Free energy of a mixed-spin Heisenberg cluster of seven sites

Quantum spins a, b, c, d, e, g of size 1 and f of size 1/2 have H = ΣJ S·S′ = 3 (a·c + a·e + b·e + c·e + d·e) + a·f + b·f + c·f + d·f + f·g. With ħ and Boltzmann's constant 1, bound F = −T ln Z at T = 4.

Bounds are rounded outwards (lower ones down, upper ones up), and the gaps between them come from the printed numbers.

There are 3⁶ × 2 = 1458 states. With X = S(S + 1) = 2 and 3/4, the means mₙ of Hⁿ over them are m₁ = 0, m₂ = ΣJ²XX′/3 = (5×9×2² + 5×(3/4)×2)/3 = 125/2 and, with two triangles, ace and acf, m₃ = (2/3)ΣΠ(JX) − ΣJ³XX′/6 = (2/3)(216 + 9) − (1095/2)/6 = 235/4. Exact integer traces give the next ones as 222917/24, 834485/48, 176319989/96, 937396957/192.

Adding angular momenta, 3 (a·c + a·e + c·e) ≥ −9, f·(a + b + c + d + g) ≥ −3 and 3 e·(b + d) ≥ −9, so H ≥ −21. Parallel spins give the ceiling 35/2.

Z/1458 is the mean over the spectrum of φ(x) = exp(−(1/4)x), whose derivatives alternate in sign. A Gauss, Radau or Lobatto rule replaces the spectrum by a few weighted nodes with the same first K moments. It fixes none, one or both of those two ends as nodes, and the others are the roots of an orthogonal polynomial. By Hermite's remainder it overestimates Z if it has a node at −21, and otherwise underestimates it.
K = 2: Radau gives (125/1007) φ(−21) + (882/1007) φ(125/42) ≈ 23.655 + 0.416, so F ≥ −41.864.
   Radau gives (49/59) φ(−25/7) + (10/59) φ(35/2) ≈ 2.0282 + 0.0021, so F ≤ −31.972.
K = 3: Lobatto gives 0.060219 φ(−21) + 0.82464 φ(−111/122) + 0.11514 φ(35/2) ≈ 11.476 + 1.035 + 0.001, so F ≥ −39.247.
   Gauss, from the roots of 50x² − 47x − 3125, gives 0.5297 φ(−7.450) + 0.4703 φ(8.390) ≈ 3.411 + 0.058, so F ≤ −34.114.
K = 4: Radau, from the roots of 149340x² − 811548x − 7336225, gives 0.0264344 φ(−21) + 0.6258 φ(−4.800) + 0.3478 φ(10.23) ≈ 5.038 + 2.078 + 0.027, so F ≥ −37.004.
   Radau, from the roots of 68190x² + 383347x − 2663855, gives 0.35786 φ(−9.6641) + 0.5780 φ(4.042) + 0.06411 φ(35/2) ≈ 4.0085 + 0.2104 + 0.0008, so F ≤ −34.898.
K = 5: Lobatto, from the roots of x² + 1.213x − 43.08, gives 0.01432 φ(−21) + 0.4679 φ(−7.198) + 0.4682 φ(5.985) + 0.04954 φ(35/2) ≈ 2.729 + 2.829 + 0.105 + 0.001, so F ≥ −36.076.
   Gauss, from the roots of x³ − 0.935341x² − 147.732x − 0.291173, gives 0.219634 φ(−11.6948) + 0.57694 φ(−0.001971) + 0.20343 φ(12.63) ≈ 4.087 + 0.577 + 0.009, so F ≤ −35.306.
K = 6: Radau, from the roots of x³ − 6.0347x² − 120.02x + 250.21, gives 0.007453 φ(−21) + 0.31656 φ(−9.4560) + 0.5181 φ(1.955) + 0.1579 φ(13.54) ≈ 1.420 + 3.366 + 0.318 + 0.005, so F ≥ −35.664.
   Radau, from the roots of x³ + 6.754178x² − 104.5036x − 300.6837, gives 0.147145 φ(−13.0102) + 0.517709 φ(−2.60748) + 0.3011 φ(8.864) + 0.03401 φ(35/2) ≈ 3.8046 + 0.9935 + 0.0328 + 0.0004, so F ≤ −35.439.

Twenty traces took 1 s. Gaps are relative to −T ln 1458 − F, which is 6.36 at the last row's midpoint, and K = 11 is skipped.
K | F ≥ | F ≤ | gap
6 | −35.664 | −35.439 | 3.5%
7 | −35.544 | −35.484 | 0.94%
8 | −35.514 | −35.498 | 0.25%
9 | −35.5047 | −35.5017 | 0.047%
10 | −35.50305 | −35.50246 | 0.0093%
12 | −35.502653 | −35.502634 | 0.00030%
13 | −35.5026411 | −35.5026384 | 4.2×10⁻⁵%
For the lower bound at K = 6, the bond-by-bond floor −35 gives −36.371, and the floor −17.46 from a certified diagonalization gives −35.578.

The susceptibility has χT = tr M²e^(−H/T)/Z, with M = ΣSᶻ. The same rules bound that trace, on the spectrum weighted by M², and it is divided by the opposite bound on Z. The mean of M² over all states is ΣX/3 = 17/4, that of M²H is (2/9)ΣJXX′ = 15, and higher powers of H give 24665/72, 44527/16, 5823281/96, 366073475/576. With K = 12:
T | F ≥ | F ≤ | χT ≥ | χT ≤
16 | −118.451 | −118.450 | 3.467 | 3.468
8 | −61.883 | −61.882 | 2.970 | 2.971
4 | −35.503 | −35.502 | 2.506 | 2.507
2 | −24.376 | −24.367 | 2.22 | 2.25
1 | −20.55 | −20.08 | 1.27 | 3.75